Effective mass along ∇x from the ground state's density, in a tetragonal lattice with space group P4₂/nnm

In the infinite continuum, H = −∇² + (∇²√ρ)/√ρ has ground state √ρ, where

ρ = 1 + 0.2 C₁ − 0.6 C₂
C₁ = sin x sin z − sin y sin z
C₂ = cos x cos y cos z

The coordinates are the phases of the reciprocal basis vectors, in which ∇² = ∂x² + ∂y² + 0.75∂z². For small k along ∇x the lowest band is φ|k|². Bound φ = m/m*, which is also a mean-field condensate's superfluid fraction at this density.

Bounds are rounded outwards (lower ones down, upper ones up). Percentages come from the printed numbers.

For periodic u, the state √ρ exp(iκ(x + u)) has energy κ²J, where J = ⟨ρ|∇(x + u)|²⟩ is a mean over the cell. The best u is exact to order κ², so φ = min J. Subdividing the cell proves 0.39 ≤ ρ ≤ 1.61, so φ ≥ 0.39. By Cauchy–Schwarz, any conserved current also gives a lower bound. A uniform one gives φ ≥ 1/⟨1/ρ⟩ ≥ 0.92, and straight streamlines (Leggett) the mean of each line's harmonic mean, φ ≥ 0.94. At fixed x, ρ averages to 1, so no u(x) improves on φ ≤ 1.

Any u has a residual r = ∇·ρ∇(x + u), and correcting it would lower J by exactly ⟨r (−∇·ρ∇)⁻¹ r⟩. Replacing ρ there by its extremes puts the minimum between J − R/0.39 and J − R/1.61, where R = ⟨r (−∇²)⁻¹ r⟩. These eleven waves are needed, with −∇²f = tf:

wave | t | mean square
f₁ = cos x sin z | 1.75 | 1/4
f₂ = sin x cos y cos z | 2.75 | 1/8
f₃ = cos x sin y | 2 | 1/4
f₄ = sin 2x | 4 | 1/2
f₅ = cos y sin 2z | 4 | 1/4
f₆ = cos x sin y cos 2z | 5 | 1/8
f₇ = sin 2x cos 2z | 7 | 1/4
f₈ = sin 2x cos 2y | 8 | 1/4
f₉ = cos 2x cos y sin 2z | 8 | 1/8
f₁₀ = sin x sin 2y sin 2z | 8 | 1/8
f₁₁ = sin 2x cos 2y cos 2z | 11 | 1/8

∇x·∇C₁ = f₁ and ∇x·∇C₂ = −f₂. So u = 0 has r = 0.2 f₁ + 0.6 f₂ and R = 0.2²×(1/4)/1.75 + 0.6²×(1/8)/2.75 ≈ 0.022078, giving 0.943 ≤ φ ≤ 0.987. Next vary u in f₁ and f₂.

−∇·(C₁∇f₁) = −(1/2) f₃ + (1/2) f₄ + (5/4) f₆ − (7/8) f₇
−∇·(C₂∇f₁) = (3/8) f₅ + (7/8) f₉
−∇·(C₁∇f₂) = (5/8) f₅ − (9/8) f₉ − (9/8) f₁₀
−∇·(C₂∇f₂) = (1/4) f₄ + (7/16) f₇ + (1/2) f₈ + (11/16) f₁₁

With coefficients c₁ and c₂, J = 1 − 0.1 c₁ − 0.15 c₂ + 0.4375 c₁² + 0.34375 c₂². Near its minimum, u = 0.11 f₁ + 0.22 f₂ has J ≈ 0.97793 and
r = 0.0075 f₁ − 0.005 f₂ + 0.011 f₃ + 0.022 f₄ − 0.00275 f₅ − 0.0275 f₆ + 0.077 f₇ + 0.066 f₈ + 0.10725 f₉ + 0.0495 f₁₀ + 0.09075 f₁₁.
Then R ≈ 0.000764 (its largest parts being 28% from f₇, 24% from f₉ and 18% from f₈), so 0.9759 ≤ φ ≤ 0.9775. The best u has the symmetry of ∇x·∇ρ, and all such waves up to a cutoff give:

symmetrized waves in u | J ≤ | φ ≥ | φ ≤ | width/(1 − φ) | time
3 with t ≤ 2.75 | 0.9780 | 0.9760 | 0.9775 | 6.5% | 0.6 ms
7 with t ≤ 5 | 0.9779 | 0.9761 | 0.9775 | 6.1% | 5 ms
16 with t ≤ 8.75 | 0.97724 | 0.97689 | 0.97716 | 1.2% | 0.8 ms
38 with t ≤ 16 | 0.977108 | 0.977057 | 0.977096 | 0.17% | 1 ms
84 with t ≤ 26.75 | 0.9770858 | 0.9770828 | 0.9770851 | 0.010% | 6 ms
186 with t ≤ 45.75 | 0.97708443 | 0.97708433 | 0.97708441 | 0.00035% | 3 ms

So 1.02345303 ≤ m*/m ≤ 1.02345312. Second order in ρ − 1 gives 1 − 0.022078, which is provably too high, by about 3.7% of 1 − φ. Along ∇z, φ lies in [0.9783, 0.9784], so that direction is lighter.

Changing the modulation gives:

ρ | second order | certified φ
1 + 0.1 C₁ − 0.3 C₂ | 0.9945 | [0.9944, 0.9945]
1 − 0.6 C₂ | 0.9836 | [0.9831, 0.9832]
1 + 0.2 C₁ | 0.9943 | [0.9942, 0.9943]